Nine spin-polarized electrons in a three-dimensional parabolic dot

N = 9 spin-polarized electrons have H = Σ½(pᵢ² + rᵢ²) + ΣV(rᵢⱼ) on ℝ³, in oscillator units, with V = 0.5/r for each of 36 pair distances r. This is Hooke's atom with ω = 4 in atomic units. E is the ground-state energy.

Bounds are rounded outwards (lower ones down, upper ones up), and the constants in the tangent and Onsager bounds in the safe direction. Gaps come from the printed numbers.

Filling shells gives 1 × 1.5 + 3 × 2.5 + 5 × 3.5 = 26.5 for V = 0, of which 25 is internal. Keeping fractions x of the internal kinetic energy and y of the trap leaves 25√(xy).

Tangent: convexity in r² gives 1/r ≥ 3/(2 × 2.65) − r²/(2 × 2.65³). Over 36 pairs that uses 9 × 0.5/2.65³ ≤ 0.24182 of the trap, so E ≥ 1.5 + 25√0.75818 + 27/2.65, at least 33.45.

Pairs: give them 0.05 of the kinetic energy and 0.28 of the trap, as 0.1p²/9 + 0.28r²/18 + 0.5/r each. Its levels are certified to be at least 0.3238 in odd states. So E ≥ 1.5 + 25√(0.95 × 0.72) + 36 × 0.3238 ≥ 33.83. Giving them everything, as Hall and Post do, yields 30.43.

Onsager: centre a countercharge 9 on the centre of mass, ρ = 0, filling a ball of radius 2.65. Its potential is at least 13.5(1 − ρ²/21.0675)/2.65, and its self-energy is 48.6/2.65. Spreading each electron in a ball of radius 2.65/∛9 costs at most 0.9∛9/2.65. As field energy is positive, ΣV + 0.24182 × ½Σρᵢ² ≥ 0.5 × (27.509 − 6.358) up to rounding, so E ≥ 1.5 + 25√0.75818 + 10.575, at least 33.84.

From above, average the C(6, 5) determinants of least quanta at internal frequency Ω. By relative quanta q, with 1/r in units of √(Ω/2π):
q | pairs | ⟨1/r⟩ | product
1 | 99/4 | 4/3 | 33.000
3 | 45/4 | 1 | 11.250
The sum is 44.250, so the energy is 1.5 + 12.5(Ω + 1/Ω) + 8.827√Ω, and Ω = 0.85 gives E ≤ 34.97.

Relative to the shift 34.97 − 26.5, the gaps are 18% for the tangent, 13% for pairs and 13% for Onsager, so 33.84 ≤ E ≤ 34.97.

For other N:
N | free | tangent point | tangent bound | radius | Onsager | Ω | upper
4 | 9 | 2.35 | 10.31 | 2.35 | 10.24 | 0.9 | 10.56
8 | 23 | 2.65 | 28.47 | 2.6 | 28.70 | 0.86 | 29.66
10 | 30 | 2.7 | 38.61 | 2.65 | 39.19 | 0.84 | 40.49
18 | 66 | 3.05 | 92.42 | 2.95 | 95.70 | 0.79 | 98.67